A one-dimensional cluster A₂B with contact forces

The real line holds two bosons A of mass 2 and one particle B of mass 9. H = Σpᵢ²/2mᵢ + Σgᵢⱼδ(xᵢ − xⱼ) over three pairs (ħ = 1), where g(AA) = −1 and g(AB) = −4. Is A₂B stable, and where is the bottom E of its spectrum?

Decimal bounds, including those on the margin of stability, are rounded outwards (lower ones down, upper ones up). Percentages come from the printed bounds.

A pair of reduced mass μ has the cusp exp(−κ|x|), with κ = −μg: κ(AA) = 1 × 1 = 1 and κ(AB) = 4 × 18/11 = 72/11. So A₂ is bound at −½ × 1 × 1 = −1/2 and AB is bound at −½ × 72/11 × 4 = −144/11.

Hall–Post: the internal kinetic energy is the sum of the pairs' relative ones with weights (mᵢ + mⱼ)/13, and each weight divides that pair's energy. That gives E ≥ −(1/2)/(4/13) − 2 × (144/11)/(11/13) = −31525/968 ≥ −32.5672.

Barta: E is at least the least Hψ/ψ of any positive ψ. The product ψ of the three cusps cancels every δ, and decays in each gap at the rate a = Σκ of the pairs spanning it. With vᵢ = −∂ᵢ ln ψ/mᵢ, the two orderings up to reflection have
ordering | a | v | Hψ/ψ = −Σ½mv² | probability
AAB | 83/11, 144/11 | −83/22, −61/22, 16/11 | −6889/484 − 3721/484 − 1152/121 = −7609/242 | 83/155
ABA | 83/11, 83/11 | −83/22, 0, 83/22 | −6889/484 − 6889/484 = −6889/242 | 72/155
The least value, in AAB, proves E ≥ −7609/242 ≥ −31.4422. The probabilities go as 1/Πa, halved for ABA with no separate mirror image, and averaging gives E ≤ −20501/682 ≤ −30.0601.

The v need not be a gradient. Squaring ∂ᵢ + mᵢvᵢ proves E ≥ −max Σ½mv² whenever the separation speeds of two neighbours, before and after their exchange, add up to at least −2g: 2 for AA and 8 for AB. The optimum rounds to this, with v reversed and negated in mirror images.
ordering | v | Σ½mv²
AAB | −3.7, −2.7, 1.42 | 30.0538
ABA | −3.88, 0, 3.88 | 30.1088
In AAB, for instance, AA has 2 × 1 = 2 and AB has 4.12 + 3.88 = 8 with ABA. Hence E ≥ −30.1088.

For an upper bound, let the rate in a gap depend freely on the two groups that it separates: a = 7.6 for A–AB and 13 for B–A₂.
ordering | probability | v | Σ½mv² | contacts Σga
AAB | 0.5390 | −3.8, −2.7, 13/9 | 31.12 | −7.6 − 52 = −59.6
ABA | 0.4610 | −3.8, 0, 3.8 | 28.88 | −30.4 − 30.4 = −60.8
The unrounded entries give E ≤ −30.0664, and sums of 3, 8 and 24 such functions, with identical particles told apart and then symmetrized, give −30.0702, −30.0710 and −30.0713 (0.58 s).

Against E ≤ −30.0713, relative gaps are 8.3% for Hall–Post, 4.6% for Barta and 0.025% for the unrounded v, whose bound is −30.0787 (6 ms). Uncertified, the optimum's multipliers (and the trial state) give probability 0.548 (0.543) to AAB and 0.452 (0.457) to ABA, while ⟨δ⟩ is 4.05 (4.09) for AA and 7.01 (7.01) for AB.

Thresholds are −144/11 for A + AB and −1/2 for B + A₂. So A₂B is stable, by at least 16.9803 and at most 16.9878, against A + AB.